Is there a bond in the 6gφ state of FH⁹⁺?

An electron in ℝ³ has H = −½Δ − 9/r_A − 1/r_B in atomic units, with A and B fixed R apart. In ξ = (r_A+r_B)/R and η = (r_B−r_A)/R, the level that becomes 6g in the united atom, 6gφ, has axial angular momentum m = 3, one node in ξ and one node in η. With its energy E(R), does W = E + 9/R have a well, or dip under its limit at infinite R?

Bounds are rounded outwards (lower ones down, upper ones up), with distances after "good to" rounded up. The percentage and the limit on t come from the printed numbers, and are rounded down.

5fφ and 6gφ never cross, so at large R they end at −81/50 (n = 5 on A) and −9/8 (n = 6 on A), 6gφ with parabolic numbers n₁ = 1, n₂ = 1. There W ≈ −9/8 + 8/R + 70/(9R³) (uncertified), which repels at long range through the charges 1 and 8 of the fragments.

With E = −2p²/R², 2r_Ar_B(H−E) is the sum of X = −∂(ξ²−1)∂ + 9/(ξ²−1) + p²(ξ²−1) − 10Rξ on ξ > 1 and Y = −∂(1−η²)∂ + 9/(1−η²) + p²(1−η²) − 8Rη on |η| < 1. X's second eigenvalue α and Y's second β grow with p and cancel at the level, so 6gφ lies above a trial energy exactly when α + β > 0 there. On Laguerre and Legendre series, X and Y are diagonal plus a sum of squares. Dropping the squares beyond a cut gives exact floors under α and β, and zeroing the coefficients beyond it gives ceilings. At R = 60, cuts at N Laguerre and L Legendre terms give:
N | L | W ≥ | W ≤ | above −9/8?
3 | 17 | −1.623 | −0.862 | undecided
3 | 19 | −1.222 | −0.921 | undecided
3 | 21 | −1.187 | −0.959 | undecided
3 | 24 | −1.040 | −0.984 | yes
3 | 27 | −0.996 | −0.990 | yes
3 | 30 | −0.992 | −0.991 | yes

By the virial theorem the product RE falls as R grows, with slope −⟨−½Δ⟩. So a floor under E at R keeps W ≥ −9/8 inwards as far as (RE + 9)/(−9/8). From R = 60:
E(60) ≥ −1.15, so RW ≥ 60×(−1.15) + 9 = −60, good to 53.4.
E(53.4) ≥ −1.15, so RW ≥ 53.4×(−1.15) + 9 = −52.41, good to 46.6.
E(46.6) ≥ −1.15, so RW ≥ 46.6×(−1.15) + 9 = −44.59, good to 39.7.
E(39.7) ≥ −1.16, so RW ≥ 39.7×(−1.16) + 9 = −37.052, good to 33.
E(33) ≥ −1.16, so RW ≥ 33×(−1.16) + 9 = −29.28, good to 26.1.
E(26.1) ≥ −1.17, so RW ≥ 26.1×(−1.17) + 9 = −21.537, good to 19.2.
E(19.2) ≥ −1.18, so RW ≥ 19.2×(−1.18) + 9 = −13.656, good to 12.2.
E(12.2) ≥ −1.21, so RW ≥ 12.2×(−1.21) + 9 = −5.762, good to 5.2.
E(5.2) ≥ −1.29, so RW ≥ 5.2×(−1.29) + 9 = 2.292, which isn't negative.
These 9 steps (60 ms) prove W ≥ −9/8 for all R ≤ 60. They exclude neither a well above −9/8 nor one beyond 60. The 8/R alone would allow steps of 8/(9/8) ≈ 7.11; the first is 6.6, and the shortest but the last 6.6.

At R = 60, E ≤ −1.1416 lies at least 0.0166 under −9/8, which is at least 11% of the repulsion 9/60. Multiplying both charges by t and dividing R by t multiplies E by t² and the repulsion by t³, so 6gφ would dip under its limit for t < 0.11.